SU(4) electrons at fillings 2/5, 4/5 and 3/2 of a Landau level that is 90% n = 1 and 10% n = 0, with bare Coulomb repulsion

Electrons with four degenerate flavours on the infinite plane are confined to a Landau level that is 90% n = 1 and 10% n = 0, with ν particles per flux quantum. Lengths are in magnetic lengths ℓ, and energies in e²/ℓ. The pair potential is v(r) = 1/r, with transform v̂(k) = 2π/k. The level's form factor is F = 1 − (9/20)x, with x = k². We bound ε, the least interaction energy per particle less the uniform mean field, over all flavour states, in this projected model.

Bounds are rounded outwards: lower ones and their terms down, and upper ones (the trial states' energies) up. Gaps and percentages come from the printed numbers.

The guiding centres Rⱼ have a structure factor s = ⟨|Σⱼ exp(ik·Rⱼ)|²⟩/N ≥ 0, averaged over angles and without the mean density's peak. Write x = k² and [f] = ∫s f exp(−x/2) dx. A particle has on average aₘ = 2ν − 2(−1)ᵐ + [Lₘ] ≥ 0 partners of relative angular momentum m, with Laguerre's Lₘ(x). Swapping a pair's flavours gives −(−1)ᵐ, so the SU(4) generators' structure factor, also nonnegative, has moments [Lₘ]′ = 15/2 − (5/4)aₘ for even m and −15/2 + (3/4)aₘ for odd m. With U = (1 − (9/20)x)²/(2√x), ε = ε₀ + [U]/2, where ε₀ = −½∫U exp(−x/2) dx = −0.44336, rounded down. Since s ≥ 0, any W ≤ U has [W] ≤ [U], and any Y ≥ 0 has [Y] ≥ 0. A certificate is a W whose moment the constraints bound from below. Interval arithmetic proves each inequality for all x > 0.

ν = 2/5.
W = 0.0632L₀ + 0.0702L₂ + 0.0067L₃ = 0.1401 − 0.1605x + 0.0903x²/2 − 0.0067x³/6 ≤ U

x | 0.5 | 1 | 2 | 2.8 | 4 | 7 | 10.9 | 15
U | 0.4247 | 0.1512 | 0.0035 | 0.0202 | 0.1600 | 0.8736 | 2.309 | 4.268
W | 0.0710 | 0.0236 | −0.0092 | 0.0202 | 0.1490 | 0.8459 | 2.309 | 4.123

So [W] = 0.2534 − 0.2802ν + 0.0632a₀ + 0.0702a₂ + 0.0067a₃, and ε ≥ −0.4434 + 0.0706 = −0.3728.

ν = 4/5.
W = 0.055775L₀ + 0.0592L₂ + 0.0031L₃ = 0.118075 − 0.1277x + 0.0685x²/2 − 0.0031x³/6 ≤ U
Y = 0.0001L₀ ≥ 0

x | 0.5 | 1 | 2.5 | 4 | 7 | 10 | 15 | 20.1
U | 0.4247 | 0.1512 | 0.0049 | 0.1600 | 0.8736 | 1.937 | 4.268 | 7.218
W | 0.0627 | 0.0241 | 0.0048 | 0.1222 | 0.7252 | 1.749 | 4.165 | 7.193
Y | 0.0001 | 0.0001 | 0.0001 | 0.0001 | 0.0001 | 0.0001 | 0.0001 | 0.0001

So [W] − [Y]′ = 0.223 − 0.23615ν + 0.0559a₀ + 0.0592a₂ + 0.0031a₃, and ε ≥ −0.44336 + 0.01704 = −0.42632.

ν = 3/2. No short certificate was found that gains much.

Upper bounds come from Hartree–Fock states with full flavours and one partly filled. Uniform occupation f of a flavour gives its particles fε₀.

State | ν = 2/5 | ν = 4/5 | ν = 3/2
uniform occupation | −0.177 | −0.3546 | −0.3694
stripes | −0.318 (period 4.7) | −0.3961 (period 5.3) | −0.4091 (period 4.7)
triangular Wigner crystal | −0.329 | −0.4055 (of holes) | −0.4097
triangular crystal of 2-particle bubbles | −0.326 | −0.3892 (of holes) | −0.4110
triangular crystal of 3-particle bubbles | −0.302 | – | −0.4080

Optimized lower bounds follow, first from the pair constraints up to a given m, and last with one group of them left out.

Constraints | ν = 2/5 | ν = 4/5 | ν = 3/2 | Time
s ≥ 0 alone | −0.444 | −0.4434 | −0.4434 | –
m ≤ 1 | −0.444 | −0.4434 | −0.4434 | 0.1 s
m ≤ 3 | −0.373 | −0.4259 | −0.4434 | 0.09 s
m ≤ 5 | −0.373 | −0.4238 | −0.4434 | 0.1 s
m ≤ 7 | −0.373 | −0.4238 | −0.4434 | 0.1 s
m ≤ 11 | −0.373 | −0.4236 | −0.4434 | 0.2 s
m ≤ 15 | −0.373 | −0.4236 | −0.4434 | 0.2 s
m ≤ 19 | −0.373 | −0.4236 | −0.4434 | 0.2 s
m ≤ 18 without aₘ ≥ 0 | −0.444 | −0.4434 | −0.4434 | –
m ≤ 19 without the flavour channel | −0.373 | −0.4236 | −0.4434 | –

With gaps relative to the best trial energy:
At ν = 2/5, −0.3728 ≤ ε ≤ −0.329 (13%); at maximal polarization, the pair constraints of the one partly filled flavour give ε ≥ −0.370.
At ν = 4/5, −0.4236 ≤ ε ≤ −0.4055 (4.5%); at maximal polarization, the pair constraints of the one partly filled flavour give ε ≥ −0.4103.
At ν = 3/2, −0.4434 ≤ ε ≤ −0.4110 (7.9%); at maximal polarization, the pair constraints of the one partly filled flavour give ε ≥ −0.4228.

The first amplitudes at the relaxations' optima are uncertified, and 0 means under 0.0005. They're left out for ν = 3/2.

m | 0 | 1 | 2 | 3 | 4 | 5 | 6 | 7
pseudopotential Vₘ | 0.622 | 0.441 | 0.433 | 0.310 | 0.261 | 0.231 | 0.209 | 0.193
ν = 2/5: aₘ with pair constraints | 0 | 0.26 | 0 | 0 | 2.75 | 3.59 | 0 | 0
in the best trial state | 0 | 0.59 | 0 | 2.01 | 0 | 2.12 | 0 | 1.28
ν = 4/5: aₘ with pair constraints | 0 | 2.93 | 0 | 1.16 | 4.46 | 0 | 0 | 5.13
in the best trial state | 0 | 3.00 | 0 | 3.04 | 0 | 3.18 | 0 | 3.35